Two bosons and an impurity in a one-dimensional trap

Two identical bosons A of mass 1 and an atom B of mass 3 move on a continuous line, each in a harmonic trap with ħ = ω = 1. Pairs repel by gδ(x − x′), with g(AA) = 3 and g(AB) = 3. E is the lowest level of even parity of the internal motion, without the centre of mass's ½.

Bounds are rounded outwards (lower ones down, upper ones up). Gaps come from the printed numbers.

In mass-scaled coordinates this is a plane oscillator, where a pair of reduced mass μ makes a δ line of strength γ = g√μ: 3√(1/2) = 2.1213 for AA and 3√(3/4) = 2.5981 for AB. Each ordering fills a wedge of angle φ, with cos²φ = (1/2) × (3/4)/1² = 3/8 (52.24°) for AAB and cos²φ = (3/4) × (3/4)/3² = 1/16 (75.52°) for ABA. Free levels are 1, 3, 3, 5, 5, 5, 7, 7, …, and hard cores on all three pairs give 1 + 180°/75.52° in ABA, so 1 ≤ E ≤ 3.384.

In the free state with (0, 0) quanta along and across AA, √π V = 2.1213 + 2 × 2.5981 ≈ 7.318, so first order estimates 1 + 7.318/√π = 5.129, beyond even the hard-core value.

Weinstein weakens each line by letting it act on only n Hermite modes. With G their free resolvent, each negative eigenvalue of 1/γ + G(ε) is a level lifted above ε. Take ε = 2.28 and the mode exp(−x²/2), which leaves 1.78 for the motion across. On one line G = Γ(−0.64)/2Γ(−0.14) = 0.2452. Between lines √π G = Σⱼ C(2j, j) 4⁻ʲ cos²ʲφ/(2j + 1 − ε):
AA and AB: −1/1.28 + (3/16)/0.72 + (27/512)/2.72 + (135/8192)/4.72 + 0.00541/6.72 + …, so the whole series gives G = −0.2803
AB and the other AB: −1/1.28 + (1/32)/0.72 + (3/2048)/2.72 + 7.63×10⁻⁵/4.72 + 4.17×10⁻⁶/6.72 + …, so G = −0.4160.
On AA and the normalized sum of the AB modes (whose coupling to AA gains √2), 1/γ + G = [[0.4714 + 0.2452, −0.3964], [−0.3964, 0.3849 + 0.2452 − 0.4160]], with eigenvalues −0.0040 and 0.935. Of one free level under 2.28, none can stay, so E ≥ 2.28. At 2.33, [[0.765, −0.357], [−0.357, 0.281]] lifts zero of one, too few.

Rayleigh–Ritz with polynomials in each wedge's polar coordinates gives upper bounds. Gaps are relative to the shift from 1, about 1.75.
n | trial functions | lower | upper | gap | time
1 | 6 | 2.28 | 2.89 | 35% | 70 ms
2 | 15 | 2.712 | 2.753 | 2.3% | 80 ms
4 | 45 | 2.7461 | 2.7521 | 0.34% | 90 ms
8 | 91 | 2.7506 | 2.7521 | 0.086% | 0.11 s
16 | 191 | 2.75166 | 2.75206 | 0.023% | 0.22 s
32 | 305 | 2.75193 | 2.75206 | 0.0074% | 0.54 s
So 2.75193 ≤ E ≤ 2.75206. Eight modes give 2.257 without AA (whose trial ⟨V⟩ is 0.134) and 1.599 without AB (whose trial ⟨V⟩ is 0.492).

The same methods enclose the other low levels of this symmetry.
level | free | bounds (lower at n = 8) | all cores hard
second | 3 | [3.56165, 3.56176] | 1 + 180°/52.24° ≈ 4.446 in AAB
third | 3 | [4.6121, 4.6169] | 3 + 180°/75.52° ≈ 5.383 in ABA
fourth | 5 | [5.50245, 5.50270] | 3 + 180°/52.24° ≈ 6.446 in AAB
fifth | 5 | [6.364667, 6.364673] | 5 + 180°/75.52° ≈ 7.383 in ABA
sixth | 5 | [6.500, 6.511] | 1 + 360°/52.24° ≈ 7.891 in AAB

Scaling all couplings:
g(AA), g(AB) | lower at n = 16 | upper
0.3, 0.3 | 1.368793 | 1.368815
1.5, 1.5 | 2.26100 | 2.26137
6, 6 | 3.08307 | 3.08328
30, 30 | 3.328314 | 3.328363